Ground-state bootstrap of a soft mode with three components

On the whole of ℝ³, with ħ = 1, H = ½(p_x² + p_y² + p_z²) + V and
  V = 3(x² + y² + z²) + 0.25(x² + y² + z²)² + 0.5(x²y² + x²z² + y²z²) − 0.5x + 0.25xy.
Bound the ground energy E₀ on both sides.

Bounds, including derived ones, are rounded outwards (lower ones down, upper ones up). Widths, growth factors and percentages come from the printed numbers, and keep two significant digits.

Expanded, V = 0.25x⁴ + x²y² + x²z² + 0.25y⁴ + y²z² + 0.25z⁴ + 3x² + 0.25xy + 3y² + 3z² − 0.5x. The ground state is invariant under z → −z. The partial derivatives of V are
  V_x = x³ + 2xy² + 2xz² + 6x + 0.25y − 0.5
  V_y = 2x²y + y³ + 2yz² + 0.25x + 6y
  V_z = 2x²z + 2y²z + z³ + 6z
Stationarity, ⟨[H, O]⟩ = 0, gives
  O = xp_x: ⟨p_x²⟩ = ⟨x⁴⟩ + 2⟨x²y²⟩ + 2⟨x²z²⟩ + 6⟨x²⟩ + 0.25⟨xy⟩ − 0.5⟨x⟩
  O = yp_y: ⟨p_y²⟩ = 2⟨x²y²⟩ + ⟨y⁴⟩ + 2⟨y²z²⟩ + 0.25⟨xy⟩ + 6⟨y²⟩
  O = zp_z: ⟨p_z²⟩ = 2⟨x²z²⟩ + 2⟨y²z²⟩ + ⟨z⁴⟩ + 6⟨z²⟩
  O = p_x: ⟨x³⟩ + 2⟨xy²⟩ + 2⟨xz²⟩ + 6⟨x⟩ + 0.25⟨y⟩ − 0.5 = 0
  O = p_y: 2⟨x²y⟩ + ⟨y³⟩ + 2⟨yz²⟩ + 0.25⟨x⟩ + 6⟨y⟩ = 0
So E₀ = ⟨ε⟩, with ε = 0.75x⁴ + 3x²y² + 3x²z² + 0.75y⁴ + 3y²z² + 0.75z⁴ + 6x² + 0.5xy + 6y² + 6z² − 0.75x.

Every state has ⟨O†O⟩ ≥ 0, and the ground state also has ⟨O†[H, O]⟩ ≥ 0, as O cannot lower its energy. For O = ∂_x + W, with a polynomial W, these are ⟨P⟩ ≥ 0 and ⟨N⟩ ≥ 0, where
  P = xV_x + W² − W_x, N = ½V_xx − 2WV_x + 0.5|∇W|², and likewise in the other variables.

From below:
  O = ∂_x − 0.19 + 2.6x + 0.05y + 0.03x² + 0.03y² + 0.03z²: P₁ = 1.0009x⁴ + 2.0018x²y² + 2.0018x²z² + 0.0009y⁴ + 0.0018y²z² + 0.0009z⁴ + 0.156x³ + 0.003x²y + 0.156xy² + 0.156xz² + 0.003y³ + 0.003yz² + 12.7486x² + 0.51xy − 0.0089y² − 0.0114z² − 1.548x − 0.019y − 2.5639
  O = ∂_y + 0.05x + 2.6y + 0.03xy: P₂ = 2.0009x²y² + y⁴ + 2y²z² + 0.003x²y + 0.156xy² + 0.0025x² + 0.51xy + 12.76y² − 0.03x − 2.6
  O = ∂_z + 2.6z + 0.03xz: P₃ = 2.0009x²z² + 2y²z² + z⁴ + 0.156xz² + 12.76z² − 0.03x − 2.6
  ε − 0.5P₁ − 0.5P₂ − 0.5P₃ = 0.24955x⁴ + 0.99865x²y² + 0.99865x²z² + 0.24955y⁴ + 0.9991y²z² + 0.24955z⁴ − 0.078x³ − 0.003x²y − 0.156xy² − 0.156xz² − 0.0015y³ − 0.0015yz² − 0.37555x² − 0.01xy − 0.37555y² − 0.3743z² + 0.054x + 0.0095y + 3.88195
This equals 3.727 + Σ vᵀGv, where the positive pivots of G's Gaussian elimination show that it is a sum of squares:
  v = (z², y², xy, x², y, x, 1), G = [0.24955, 0.24305, 0.006, 0.243825, −0.00595, −0.0346, −0.191765; 0.24305, 0.24955, 0, 0.244, −0.00075, −0.0348, −0.192; 0.006, 0, 0.51065, 0, −0.0432, 0.0039, −0.0053; 0.243825, 0.244, 0, 0.24955, −0.0054, −0.039, −0.193; −0.00595, −0.00075, −0.0432, −0.0054, 0.00845, 0.0003, 0.00475; −0.0346, −0.0348, 0.0039, −0.039, 0.0003, 0.01045, 0.027; −0.191765, −0.192, −0.0053, −0.193, 0.00475, 0.027, 0.15495], pivots ≈ 0.25, 0.013, 0.51, 0.0080, 0.0023, 0.0023, 0.0032
  v = (yz, xz, z), G = [0.513, −0.006, 0.0052; −0.006, 0.511, −0.0434; 0.0052, −0.0434, 0.00923], pivots ≈ 0.51, 0.51, 0.0055
Hence E₀ ≥ 3.727.

From above:
  O = ∂_x + 2.7x: N₄ = −5.4x⁴ − 10.8x²y² − 10.8x²z² − 30.9x² − 1.35xy + y² + z² + 2.7x + 6.645
  O = ∂_y + 2.7y: N₅ = −10.8x²y² − 5.4y⁴ − 10.8y²z² + x² − 1.35xy − 30.9y² + z² + 6.645
  O = ∂_z + 2.7z: N₆ = −10.8x²z² − 10.8y²z² − 5.4z⁴ + x² + y² − 30.9z² + 6.645
  −ε − 0.195N₄ − 0.195N₅ − 0.195N₆ − 0.034V_x + 0.001V_y = 0.303x⁴ + 1.212x²y² + 1.212x²z² + 0.303y⁴ + 1.212y²z² + 0.303z⁴ − 0.034x³ + 0.002x²y − 0.068xy² − 0.068xz² + 0.001y³ + 0.002yz² − 0.3645x² + 0.0265xy − 0.3645y² − 0.3645z² + 0.01975x − 0.0025y − 3.870325
This equals −3.986 + Σ vᵀGv:
  v = (z², y², xy, x², y, x, 1), G = [0.303, 0.3, −0.022, 0.3, 0.002, −0.0162, −0.183405; 0.3, 0.303, 0, 0.301, 0.0005, −0.0163, −0.183; −0.022, 0, 0.61, 0, −0.0177, −0.0004, 0.0132; 0.3, 0.301, 0, 0.303, 0.0014, −0.017, −0.183; 0.002, 0.0005, −0.0177, 0.0014, 0.0015, 0.00005, −0.00125; −0.0162, −0.0163, −0.0004, −0.017, 0.00005, 0.0015, 0.009875; −0.183405, −0.183, 0.0132, −0.183, −0.00125, 0.009875, 0.115675], pivots ≈ 0.30, 0.0060, 0.53, 0.0032, 7.4×10⁻⁴, 3.7×10⁻⁴, 0.0041
  v = (yz, xz, z), G = [0.612, 0.022, −0.001; 0.022, 0.612, −0.0178; −0.001, −0.0178, 0.00231], pivots ≈ 0.61, 0.61, 0.0018
Hence E₀ ≤ 3.986.

Give weight 1 to x, y and z and weight 2 to each momentum. Both conditions, for all O up to a total weight, and stationarity, for products of two such O, form a semidefinite program in the moments. Its least and greatest ⟨H⟩ bound E₀, and its duals are checked exactly. The width between the bounds is relative to the zero-point energy, E₀ − min V ≈ 3.87.

constraints | free moments | lower | upper | width | seconds
⟨V⟩ with position moments only | 21 | −0.0209 | none | — | 0.02
weight 2, without ⟨O†[H, O]⟩ ≥ 0 | 18 | 3.74 | none | — | 0.03
weight 2 (13 operators) | 28 | 3.74 | 3.98 | 0.062 | 0.05
weight 3 (32 operators) | 78 | 3.852404 | 3.8548 | 6.2×10⁻⁴ | 0.3
weight 4 (71 operators) | 149 | 3.85247034 | 3.8524737 | 8.7×10⁻⁷ | 4
weight 5 (140 operators) | 297 | 3.85247039 | 3.85247040 | 2.6×10⁻⁹ | 58

Trial states give E₀ ≤ 3.8541 (Hartree product) and E₀ ≤ 3.85247040 (24 oscillator states a variable). The bootstrap's upper bound passes the first at weight 4.

With constraints left out at weight 3, each bound's distance from the opposite end of the best interval, [3.85247039, 3.85247040], grows by the factor in brackets:

restriction | lower | upper
no O above weight 2 mixes variables | 3.799 (×810) | 3.915 (×27)
⟨O†O⟩ only without momenta | 2.28 (×24000) | 3.96 (×46)
⟨O†[H, O]⟩ ≥ 0 only to weight 2, stationarity kept | 3.74 (×1700) | 3.98 (×55)
⟨O†O⟩ only to weight 2 | 3.74 (×1700) | 3.98 (×55)
no O of weight 3 acts on y | 3.799 (×810) | 3.916 (×27)

The same constraints bound other means. The further columns are uncertified.

mean of | certified at weight 3 | a loose optimum at weight 2, without ⟨O†[H, O]⟩ ≥ 0 | Hartree product state
x | [0.06867, 0.06904] | 0.068 | 0.069
y | [−0.00245, −0.00208] | −0.0022 | −0.0024
x² | [0.18976, 0.19016] | 0.20 | 0.19
y² | [0.18507, 0.18548] | 0.19 | 0.19
z² | [0.18500, 0.18540] | 0.19 | 0.19
xy | [−0.00337, −0.00299] | −0.0038 | −0.00016
y²z² | [0.03344, 0.03440] | 0 within 10⁻⁴ | 0.034
x²z² | [0.03426, 0.03524] | 0.00090 | 0.035
x⁴ | [0.1069, 0.1095] | 0.12 | 0.11

The covariance of x and y is in [−0.00323, −0.00282], so they are anticorrelated. O = z − 0.01xz − 0.03x²z has zero mean, ⟨O[H, O]⟩ ≤ 0.4938 and ⟨O²⟩ ≥ 0.1826, so E₁ − E₀ ≤ 2.705 (diagonalization gives 2.653). A Gaussian with variances 0.18, 0.19 and 0.19, centred at (0.07, 0, 0), gives E₀ ≤ 3.85608, above the best upper bound by 0.093% of the zero-point energy.